The hyperfine ground state of a vacancy with 12 nuclei

A spin 1, S₁, has H = Σ A S₁·I (model values, MHz) with 3 × ¹¹B (I = 3/2, A = 60), 3 × ¹⁴N (I = 1, A = 15) and 6 × ¹⁴N (I = 1, A = −3). Bound the lowest energy E₀.

Bounds are rounded outwards (lower ones down, upper ones up), term by term in the sums for δ. Errors come from the printed bounds.

E₀ is at least the sum of the minima of H's parts, and for spins a ≤ b a dot product lies between −a(b+1) and ab. Nucleus by nucleus, E₀ ≥ −3×60×1×(3/2 + 1) − 3×15×1×(1 + 1) − 6×3×1×1 = −558.

Call the groups' total spins S₂ to S₄. A star of bonds has no sign problem, so by Perron–Frobenius the ground state has each at its largest size, K = 3×3/2 = 9/2 for S₂, 3×1 = 3 for S₃ and 6×1 = 6 for S₄. Lieb–Mattis gives its total spin, S = |9/2 + 3 − 6 − 1| = 1/2. The collinear state gives E₀ ≤ −1×(60×9/2 + 15×3 + 3×6) = −333, and group by group E₀ ≥ −60×1×(9/2 + 1) − 15×1×(3 + 1) − 3×1×6 = −408.

Slice the couplings into nested layers, each with one coupling to a sum of spins S(…):
  45 S₁·S₂ ≥ −45×1×(9/2 + 1) = −247.5
  15 S₁·S(2,3) ≥ −15×1×(15/2 + 1) = −127.5
  −3 S₁·S₄ ≥ −3×1×6 = −18
So E₀ ≥ −393.

The negative couplings give at least −18, and the positive ones can be treated better. Split S₁ into 2 spins 1/2, and minimize each alone. For spin 1/2 and A > 0 the ground state has every group up and the central spin down, mixed with single flip-flops. Its energy is −ΣAK/2 − δ, where the secular equation reads δ = Σ A²K/(2ΣAK + 2δ − A). Here 2ΣAK = 630 and A²K = 60²×9/2 = 16200, 15²×3 = 675. The right side falls with δ, so upper and lower bounds alternate, starting from half the largest A:
  δ ≤ 30 gives δ ≥ 16200/630 + 675/675 ≥ 25.71 + 1 = 26.71
  δ ≥ 26.71 gives δ ≤ 16200/623.42 + 675/668.42 ≤ 25.99 + 1.01 = 27
  δ ≤ 27 gives δ ≥ 16200/624 + 675/669 ≥ 25.961 + 1.008 = 26.969
  δ ≥ 26.969 gives δ ≤ 16200/623.938 + 675/668.938 ≤ 25.965 + 1.01 = 26.975
So E₀ ≥ −18 − 2×(630/4 + 26.975) = −386.95.

From above, couple spins of sizes a and b to c (a ⊗ b → c), step by step. In a coupled state Sᵢ acts as gᵢS(X) (projection theorem), with g = 1 at first. Joining X to Y adds the energy G times the product S(X)·S(Y), where G = Σ A gᵢgⱼ over the bonds between them:
  S₁ with S₂, 1 ⊗ 9/2 → 7/2: product (15.75 − 2 − 24.75)/2 = −5.5, G = 60, energy −330; g scales by (2 − 5.5)/15.75 = −2/9 and 11/9.
  S(1,2) with S₃, 7/2 ⊗ 3 → 13/2: product (48.75 − 15.75 − 12)/2 = 10.5, G = 15×(−2/9) = −10/3, energy −35; g scales by (15.75 + 10.5)/48.75 = 7/13 and 6/13.
  S(1,2,3) with S₄, 13/2 ⊗ 6 → 1/2: product (0.75 − 48.75 − 42)/2 = −45, G = −3×(−14/117) = 14/39, energy −210/13.
So E₀ ≤ −330 − 35 − 210/13 = −4955/13, with S = 1/2.

Diagonalizing 196 states certifies −385.84 ≤ E₀ ≤ −385.83 MHz. Measured from the upper end, and relative to the 52.83 that it gains below the collinear state, the errors are 326% for nuclei, 42% for groups, 14% for layers, 2.1% for δ and 8.9% for the coupled state. At total Sᶻ = 1/2, ⟨Sᶻ⟩ ≈ −0.317 for S₁, 1.643 for S₂, 1.173 for S₃ and −1.999 for S₄.